Two-dimensional Li₂⁵⁺ at a bond length of 0.8, odd in z: a moment bootstrap for the energy, and which identities to add

An electron moves in the xz plane around two fixed nuclei on the z axis: A, of charge 3, at z = −0.4, and B, of charge 3, at z = 0.4. Its distances are a from A and b from B. E is the lowest level that is odd in z. In atomic units, without the constant Coulomb energy between A and B,
  H = −∇²/2 + V, with V = −3/a − 3/b.
A large variational calculation gives E ≈ −21.1993 (computed), and the continuum for this symmetry starts at 0. The task is to prove a lower bound without a basis set.

Use the elliptic coordinates λ = 5(a + b)/4 and μ = 5(a − b)/4, and let p = λ² − μ², so that λ ≥ 1, −1 ≤ μ ≤ 1 and V = −15λ/p. The lowest state is unique and has no nodes beyond those that its symmetry forces, so it is χ times a function of λ and μ that is even in μ, where χ = z. As ∇²χ = 0, ∇²(χf) = χΔf, where Δf = ∇²f + 2∇χ·∇f/χ. Then
  |∇λ|² = 25(λ² − 1)/(4p), |∇μ|² = 25(1 − μ²)/(4p), ∇λ·∇μ = 0, Δλ = 75λ/(4p) − 25/(2λp), Δμ = 25/(2μp) − 75μ/(4p).

Let ψ be the lowest state, ⟨X⟩ the mean of X with weight |ψ|², and g = ∇ ln(ψ/χ). For any function f, ⟨f(H − E)⟩ = 0, which after integrating by parts reads
  ⟨f|g|²/2 + f(V − E) − Δf/4⟩ = 0.
For any vector field Y, integrating by parts gives
  ⟨Y·g + div Y/2⟩ = 0,
where div includes the weight |χ|², so that div(h∇v) = ∇h·∇v + hΔv. Here Y and ∇f must stay bounded near the charges, have no jumps, and grow at most like a power, so that no boundary term is left. The bootstrap keeps a few of these identities, forgets that they come from a wave function, and allows any probability distribution of the configuration and of g that satisfies them. The bound is the lowest energy of any allowed distribution. An identity that this distribution already satisfies can't improve it alone. One that it violates may not either, if other distributions tie with it. To prove a bound, add the identities with multipliers, so that f and Y become sums. Completing the square in g gives
  ⟨f(V − E) − Δf/4 + div Y/2 − |Y|²/(2f)⟩ ≤ 0, provided that f ≥ 0.
So if the function in these brackets is nowhere negative with E₀ in place of E, then (E − E₀)⟨f⟩ ≥ 0, and E ≥ E₀. “Proved” means that this was verified rigorously for all configurations by Bernstein subdivision. Proved bounds are rounded down, and the gaps and their percentages come from the bounds and E as printed. Limits are for ε → 0⁺, and a vanishing probability can still add to a mean that is large there. The distributions are rounded, so they meet even the kept identities only to within about 3% of their terms.

Each round scans a list of 26 simple identities for single additions, taking each f with its matching Y. It also looks for groups, by adding all the identities up to some degree and, if they gain, dropping the least useful in turn. It sets aside additions that gain too little, are numerically doubtful, or would bring more than 6 new identities or 17 in all. Of the rest it keeps the one with the largest estimate of ln(old gap/new gap)/(n + 1), even if another has a better bound. Here n is the number of identities added, and the gap is to the computed E. Any other additions shown are picked afterwards, and only if their bounds are worse and don't nearly tie. The tests on the distributions also come afterwards, and play no part in the choice.

Start with (1) and (2):
  (1) f = 1: ⟨|g|²⟩/2 − 15⟨λ/p⟩ − E = 0.
  (2) Y = ∇λ: ⟨∇λ·g⟩ + 75⟨λ/p⟩/8 − 25⟨1/(λp)⟩/4 = 0.
With f = 1 and Y = 4.8∇λ, E ≥ −72 is proved, which leaves a gap of 51 to the computed E.
The allowed distribution with the lowest energy is about this one (computed), which no wave function has:
  probability 1 at λ = 1/ε + 1, μ = 0 (far away, in the midplane), with g = −4.8∇λ
  probability 19ε at λ = 1 + ε, μ = 1 (at B), with g = −4.8∇λ

Round 1. Some of the candidate identities, tested on this distribution with E = −72:
  (3) Y = μ∇μ: ⟨μ∇μ·g⟩ + 75⟨1/p⟩/8 − 25⟨μ²/p⟩/2 = 0.
    Here the left side is 0 + 89 − 119 ≈ −30.
  (4) f = λ: ⟨λ|g|²⟩/2 + 25⟨1/(λp)⟩/8 − 75⟨λ/p⟩/16 − 15⟨λ²/p⟩ − E⟨λ⟩ = 0.
    Here the left side tends to +∞.
  (5) Y = λ∇λ: ⟨λ∇λ·g⟩ + 25⟨λ²/p⟩/2 − 75⟨1/p⟩/8 = 0.
    Here the left side tends to −∞.
Adding identities to those kept so far would give (computed):
  (3) and (4): E ≥ −22.2
  (4) and (5): E ≥ −46.9
Keep (3) and (4). Leaving one of them out would give, for example (computed):
  (4) alone: E ≥ −46.9
  (3) alone: E ≥ −29.5
With f = 1 + 0.3λ and Y = 4.61∇λ − 1.9μ∇μ, E ≥ −22.17 is proved, which leaves a gap of 0.97.
The allowed distribution with the lowest energy is about this one (computed), which no wave function has:
  probability 0.6 at λ = 1.33, μ = 0.977 (0.14 from B), with g = −3.3∇λ + 1.33∇μ
  probability 0.4 at λ = 1, μ = 0.89 (between A and B, 0.044 from B), with g = −3.55∇λ + 1.3∇μ

Round 2. Some of the candidate identities, tested on this distribution with E = −22.17:
  (6) Y = μ²∇λ: ⟨μ²∇λ·g⟩ + 75⟨λμ²/p⟩/8 − 25⟨μ²/(λp)⟩/4 = 0.
    Here the left side is −11.2 + 23.1 − 12.8 ≈ −0.9.
  (7) f = μ²: ⟨μ²|g|²⟩/2 − 75⟨1/p⟩/8 + 25⟨μ²/p⟩/2 − 15⟨λμ²/p⟩ − E⟨μ²⟩ = 0.
    Here the left side is 20.3 − 24.9 + 27.8 − 36.9 + 19.7 ≈ 6.0.
  (8) f = λ²: ⟨λ²|g|²⟩/2 + 75⟨1/p⟩/8 − 25⟨λ²/p⟩/2 − 15⟨λ³/p⟩ − E⟨λ²⟩ = 0.
    Here the left side is 36.5 + 24.9 − 40.3 − 54.9 + 32.4 ≈ −1.4.
  (9) Y = λ²∇λ: ⟨λ²∇λ·g⟩ + 125⟨λ³/p⟩/8 − 25⟨λ/p⟩/2 = 0.
    Here the left side is −20.7 + 57.1 − 36.3 ≈ 0.1.
  (5) as above.
    Here the left side is −15.5 + 40.3 − 24.9 ≈ −0.1.
Adding identities to those kept so far would give (computed):
  (6) and (7): E ≥ −21.51
  (8) and (9): no gain (meaning under about 1% of what is left to gain)
  (5): E ≥ −22.14
Keep (6) and (7). Leaving one of them out would give, for example (computed):
  (6) alone: E ≥ −22.09
  (7) alone: E ≥ −21.88
With f = 1 + 0.38λ + 0.35μ² and Y = (5.1 + 0.9μ²)∇λ − 2.146μ∇μ, E ≥ −21.53 is proved, which leaves a gap of 0.33.
The allowed distribution with the lowest energy is about this one (computed), which no wave function has:
  probability 0.36 at λ = 1.32, μ = 1 (on the axis, 0.13 from B), with g = −3.24∇λ + 1.16∇μ
  probability 0.34 at λ = 1.284, μ = 0.71 (0.23 from B), with g = −3.34∇λ + 0.92∇μ
  probability 0.3 at λ = 1, μ = 0.82 (between A and B, 0.072 from B), with g = −3.53∇λ + 1.09∇μ
  probability 1.7ε at λ = 1 + ε, μ = 1 (at B), with g = −3.47∇λ + 1.24∇μ

Round 3. Some of the candidate identities, tested on this distribution with E = −21.53:
  (10) Y = λμ∇μ: ⟨λμ∇μ·g⟩ + 75⟨λ/p⟩/8 − 25⟨λμ²/p⟩/2 = 0.
    Here the left side is 2.4 + 26.1 − 28.7 ≈ −0.2.
  (8) as above.
    Here the left side is 33.4 + 23.9 − 38.8 − 52.6 + 32.0 ≈ −2.1.
  (5) as above.
    Here the left side is −14.8 + 38.8 − 23.9 ≈ 0.1.
  (11) f = λ³: ⟨λ³|g|²⟩/2 + 75⟨λ/p⟩/4 − 375⟨λ³/p⟩/16 − 15⟨λ⁴/p⟩ − E⟨λ³⟩ = 0.
    Here the left side is 43.3 + 52.3 − 82.3 − 60.7 + 39.8 ≈ −7.6.
  (12) f = λμ²: ⟨λμ²|g|²⟩/2 − 75⟨λ/p⟩/8 + 25⟨μ²/(λp)⟩/8 + 125⟨λμ²/p⟩/16 − 15⟨λ²μ²/p⟩ − E⟨λμ²⟩ = 0.
    Here the left side is 20.9 − 26.1 + 6.1 + 18.0 − 38.4 + 19.3 ≈ −0.2.
  (13) Y = λμ²∇λ: ⟨λμ²∇λ·g⟩ + 25⟨λ²μ²/p⟩/2 − 75⟨μ²/p⟩/8 = 0.
    Here the left side is −12.2 + 32.0 − 19.7 ≈ 0.1.
Adding identities to those kept so far would give (computed):
  (10): E ≥ −21.51
  (5): E ≥ −21.50
  (8) and (11): E ≥ −21.32
  (12) and (13): no gain
Keep (8) and (11). Leaving one of them out would give, for example (computed):
  (8) alone: no gain
  (11) alone: no gain
With f = 1 + 2.452λ − 0.97λ² + 0.68μ² + 0.15λ³ and Y = (9.9226 + 1.7μ²)∇λ − 4.076μ∇μ, E ≥ −21.324 is proved, which leaves a gap of 0.12.
The allowed distribution with the lowest energy is about this one (computed), which no wave function has:
  probability 0.444 at λ = 1.223, μ = 1 (on the axis, 0.089 from B), with g = −3.32∇λ + 1.16∇μ
  probability 0.4 at λ = 1, μ = 0.8 (between A and B, 0.080 from B), with g = −3.59∇λ + 1.1∇μ
  probability 0.12 at λ = 1.85, μ = 0 (in the midplane), with g = −3.13∇λ
  probability 0.036 at λ = 1.311, μ = 0.66 (0.26 from B), with g = −3.35∇λ + 0.85∇μ
  probability 0.89ε at λ = 1 + ε, μ = 1 (at B), with g = −3.51∇λ + 1.23∇μ

Round 4. Some of the candidate identities, tested on this distribution with E = −21.324:
  (5) as above.
    Here the left side is −14.9 + 38.3 − 23.6 ≈ −0.2.
  (10) as above.
    Here the left side is 2.3 + 25.8 − 28.3 ≈ −0.2.
  (9) as above.
    Here the left side is −20.2 + 54.4 − 34.4 ≈ −0.2.
Adding identities to those kept so far would give (computed):
  (5): E ≥ −21.280
  (10): E ≥ −21.295
  (9): E ≥ −21.306
Keep (5). With f = 1 + 2.165λ − 1.22λ² + 0.539μ² + 0.2λ³ and Y = (9.3617 − 1.8λ + 1.7μ²)∇λ − 3.245μ∇μ, E ≥ −21.283 is proved, which leaves a gap of 0.084.
The allowed distribution with the lowest energy is about this one (computed), which no wave function has:
  probability 0.32 at λ = 1.205, μ = 1 (on the axis, 0.082 from B), with g = −3.26∇λ + 1.19∇μ
  probability 0.28 at λ = 1, μ = 0.79 (between A and B, 0.084 from B), with g = −3.47∇λ + ∇μ
  probability 0.28 at λ = 1.194, μ = 0.77 (0.17 from B), with g = −3.28∇λ + 0.997∇μ
  probability 0.12 at λ = 1.854, μ = 0.78 (0.43 from B), with g = −2.91∇λ + 1.04∇μ
  probability 1.3ε at λ = 1 + ε, μ = 1 (at B), with g = −3.45∇λ + 1.21∇μ

Round 5. Some of the candidate identities, tested on this distribution with E = −21.283:
  (12) as above.
    Here the left side is 20.2 − 25.6 + 5.9 + 17.6 − 37.7 + 19.0 ≈ −0.6.
  (13) as above.
    Here the left side is −12.1 + 31.4 − 19.2 ≈ 0.1.
  (14) f = μ⁴: ⟨μ⁴|g|²⟩/2 − 125⟨μ²/p⟩/4 + 75⟨μ⁴/p⟩/2 − 15⟨λμ⁴/p⟩ − E⟨μ⁴⟩ = 0.
    Here the left side is 13.8 − 64.0 + 66.8 − 29.5 + 12.2 ≈ −0.7.
  (15) Y = μ⁴∇λ: ⟨μ⁴∇λ·g⟩ + 75⟨λμ⁴/p⟩/8 − 25⟨μ⁴/(λp)⟩/4 = 0.
    Here the left side is −8.2 + 18.4 − 10.2 ≈ 0.0.
  (10) as above.
    Here the left side is 2.3 + 25.6 − 28.2 ≈ −0.3.
  (9) as above.
    Here the left side is −20.1 + 54.3 − 34.1 ≈ 0.1.
Adding identities to those kept so far would give (computed):
  (12) and (13): no gain
  (13): no gain
  (14) and (15): E ≥ −21.250
  (10): no gain
  (9): no gain
Keep (14) and (15). Leaving one of them out would give, for example (computed):
  (14) alone: E ≥ −21.278
  (15) alone: no gain
With f = 1 + 1.734λ − 0.96λ² + 0.497μ² + 0.15λ³ − 0.09μ⁴ and Y = (8.3383 − 1.6λ + 1.62μ² − 0.33μ⁴)∇λ − 2.9763μ∇μ, E ≥ −21.252 is proved, which leaves a gap of 0.053.
The allowed distribution with the lowest energy is left out, because once rounded it would make an addition that gains look useless.

Round 6. Some of the candidate identities:
  (16) f = λ²μ²: ⟨λ²μ²|g|²⟩/2 − 75⟨λ²/p⟩/8 + 75⟨μ²/p⟩/8 − 15⟨λ³μ²/p⟩ − E⟨λ²μ²⟩ = 0.
  (17) Y = μ³∇μ: ⟨μ³∇μ·g⟩ + 125⟨μ²/p⟩/8 − 75⟨μ⁴/p⟩/4 = 0.
Adding identities to those kept so far would give (computed):
  (16) and (17): E ≥ −21.227
  (10): E ≥ −21.244
  (9): E ≥ −21.244
Keep (16) and (17). Leaving one of them out would give, for example (computed):
  (16) alone: E ≥ −21.244
  (17) alone: E ≥ −21.249
With f = 1 + 1.68λ − 0.9λ² + 0.287μ² + 0.15λ³ − 0.027λ²μ² − 0.14μ⁴ and Y = (8.1445 − 1.3λ + 0.696μ² − 0.47μ⁴)∇λ + (0.3μ³ − 3.2298μ)∇μ, E ≥ −21.228 is proved, which leaves a gap of 0.029.
One more round was tried, but did not end in a better proved bound.

With 13 identities, the gap is 0.056% of the first one, and 0.14% of the binding energy.